Sharing the field among bonds: the XYZ model in a field on an infinite decorated chain of three sites per cell

Each site has a spin ½ with Pauli matrices X, Y, Z, and a string is a product of these. H is the sum of h over all shifts of the site numbers by multiples of 3. Enclose the ground-state energy per cell, e₀, for
  (a) h = −5X₁X₃ − 2Y₁Y₃ − Z₁Z₃ − 3X₁X₅ + Z₁Z₅ − 7X₂X₃ − Y₂Y₃ + Z₂Z₃ − 9X₃X₄ − 3Y₃Y₄ − Z₃Z₄ − 8Z₁ − 6Z₂ − 10Z₃
  (b) h = −18X₁X₃ − 2Y₁Y₃ − 9X₁X₅ − Y₁Y₅ − 9X₂X₃ − Y₂Y₃ − 10X₃X₄ − 2Y₃Y₄ − Z₃Z₄ − 12Z₁ − 6Z₂ − 12Z₃
  (c) h = −5X₁X₃ − Y₁Y₃ − Z₁Z₃ − 5X₁X₅ − Y₁Y₅ + Z₁Z₅ − 5X₂X₃ + Y₂Y₃ − 5X₃X₄ − Y₃Y₄ − Z₃Z₄ − 6Z₁ − 4Z₂ − 3Z₃
  (d) h = −5X₁X₃ − Z₁Z₃ − 2X₁X₅ − Y₁Y₅ − 2X₂X₃ − Z₂Z₃ − 3X₃X₄ − Y₃Y₄ − Z₃Z₄ − 6Z₁ − 6Z₂ − 6Z₃

Bounds are rounded outwards (lower ones down, upper ones up). Percentages come from the rounded numbers as printed.

(a) Giving each term its own lowest eigenvalue, e₀ ≥ −58. On one bond, ZZ = q = ±1 is conserved, so YY = −qXX and the second Z is q times the first. That leaves two anticommuting strings, so xXX + yYY + zZZ with fields −b and −b′ has the lowest level qz − √((x − qy)² + (b + qb′)²), listed below for q = 1 and then −1. Each site's field may be divided among its bonds so as to raise the total. Split h, up to shifts, into the left sides of
  −5X₁X₃ − 2Y₁Y₃ − Z₁Z₃ − 2Z₁ − 2Z₃ ≥ min(−1 − √(3² + 4²), 1 − √(7² + 0²)) = −6
  −3X₁X₅ + Z₁Z₅ − 2Z₁ − 2Z₅ ≥ min(1 − √(3² + 4²), −1 − √(3² + 0²)) = −4
  −7X₂X₃ − Y₂Y₃ + Z₂Z₃ − 4Z₂ − 4Z₃ ≥ min(1 − √(6² + 8²), −1 − √(8² + 0²)) = −9
  −9X₃X₄ − 3Y₃Y₄ − Z₃Z₄ − 4Z₃ − 4Z₄ ≥ min(−1 − √(6² + 8²), 1 − √(12² + 0²)) = −11
So e₀ ≥ −30.

Both values of q tie on every bond, as these fields are tuned to make a product state exact. With ⟨Z⟩ = 1/2 and ⟨X⟩ = √3/2 on every site, ⟨h⟩ = −24·(3/4) − 24·(1/2) = −30. The bounds meet, so e₀ = −30.

(b) Term by term, e₀ ≥ −83. Split h, up to shifts, into the left sides of
  −18X₁X₃ − 2Y₁Y₃ − 6Z₁ − 6Z₃ ≥ min(−√(16² + 12²), −√(20² + 0²)) = −20
  −9X₁X₅ − Y₁Y₅ − 3Z₁ − 3Z₅ ≥ min(−√(8² + 6²), −√(10² + 0²)) = −10
  −9X₂X₃ − Y₂Y₃ − 3Z₂ − 3Z₃ ≥ −10
  −10X₃X₄ − 2Y₃Y₄ − Z₃Z₄ − 3Z₃ − 3Z₄ ≥ min(−1 − √(8² + 6²), 1 − √(12² + 0²)) = −11
So e₀ ≥ −51.

With ⟨Z⟩ = 1/3 and ⟨X⟩ = 2√2/3 on every site, ⟨h⟩ = −46·(8/9) − 1/9 − 30·(1/3) = −51. The bounds meet, so e₀ = −51.

(c) Term by term, e₀ ≥ −40. Split h, up to shifts, into the left sides of
  −5X₁X₃ − Y₁Y₃ − Z₁Z₃ − 2Z₁ ≥ min(−1 − √(4² + 2²), 1 − √(6² + 2²)) = −1 − 2√5
  −5X₁X₅ − Y₁Y₅ + Z₁Z₅ − (7/2)Z₁ − (7/2)Z₅ ≥ min(1 − √(4² + 7²), −1 − √(6² + 0²)) = 1 − √65
  −5X₂X₃ + Y₂Y₃ − (1/2)Z₂ − (3/2)Z₃ ≥ min(−√(6² + 2²), −√(4² + 1²)) = −2√10
  −5X₃X₄ − Y₃Y₄ − Z₃Z₄ − (3/2)Z₃ − (1/2)Z₄ ≥ min(−1 − √(4² + 2²), 1 − √(6² + 1²)) = −1 − 2√5
So e₀ ≥ −1 − 4√5 − 2√10 − √65 ≥ −24.3311.

For an upper bound, take these blocks side by side (unnormalized, with Z = 1 on ↑), repeated every three sites:
  3|↑⟩ + 2|↓⟩ on site 1, with ⟨X₁⟩ = 12/13, ⟨Y₁⟩ = 0, ⟨Z₁⟩ = 5/13
  7|↑↑⟩ + 5|↑↓⟩ + 4|↓↑⟩ + 4|↓↓⟩ on sites 2 and 3, with ⟨X₂⟩ = ⟨X₂X₃⟩ = 48/53, ⟨Y₂⟩ = ⟨Y₃⟩ = 0, ⟨Z₂⟩ = 21/53, ⟨X₃⟩ = 51/53, ⟨Z₃⟩ = 12/53, ⟨Y₂Y₃⟩ = −8/53
A term's mean is the product of its parts' means in the blocks. This gives ⟨h⟩ = −5·(12/13)·(51/53) − (5/13)·(12/53) − 5·(12/13)·(48/53) + (5/13)·(21/53) − 5·(48/53) − 8/53 − 5·(51/53)·(12/13) − (12/53)·(5/13) − 6·(5/13) − 4·(21/53) − 3·(12/53) ≤ −22.3352.

Hence −24.3311 ≤ e₀ ≤ −22.3352, a gap of 8.9% of the trial energy's depth below the spectrum's mean (at 0). A ring of 12 sites gives −22.436 (uncertified).

(d) Term by term, e₀ ≥ −35. Split h, up to shifts, into the left sides of
  −5X₁X₃ − Z₁Z₃ − (7/2)Z₁ − (9/2)Z₃ ≥ min(−1 − √(5² + 8²), 1 − √(5² + 1²)) = −1 − √89
  −2X₁X₅ − Y₁Y₅ − Z₁ − 2Z₅ ≥ min(−√(1² + 3²), −√(3² + 1²)) = −√10
  −2X₂X₃ − Z₂Z₃ − 4Z₂ + (1/2)Z₃ ≥ min(−1 − √(2² + (7/2)²), 1 − √(2² + (9/2)²)) = −1 − √65/2
  −3X₃X₄ − Y₃Y₄ − Z₃Z₄ − 2Z₃ − (3/2)Z₄ ≥ min(−1 − √(2² + (7/2)²), 1 − √(4² + (1/2)²)) = −1 − √65/2
So e₀ ≥ −3 − √10 − √65 − √89 ≥ −23.6586.

For an upper bound, take the state, repeated every three sites:
  6|↑↑↑⟩ + |↓↑↓⟩ on sites 1, 2 and 3, with ⟨X₁⟩ = ⟨Y₁⟩ = ⟨X₂⟩ = ⟨Y₂⟩ = ⟨X₃⟩ = ⟨Y₃⟩ = ⟨X₂X₃⟩ = 0, ⟨Z₁⟩ = ⟨Z₃⟩ = ⟨Z₂Z₃⟩ = 35/37, ⟨Z₂⟩ = ⟨Z₁Z₃⟩ = 1, ⟨X₁X₃⟩ = 12/37
This gives ⟨h⟩ = −5·(12/37) − 1 − 35/37 − (35/37)·(35/37) − 6·(35/37) − 6 − 6·(35/37) ≤ −21.8137.

Hence −23.6586 ≤ e₀ ≤ −21.8137, a gap of 8.5% of the trial energy's depth below the spectrum's mean (at 0). A ring of 12 sites gives −22.238.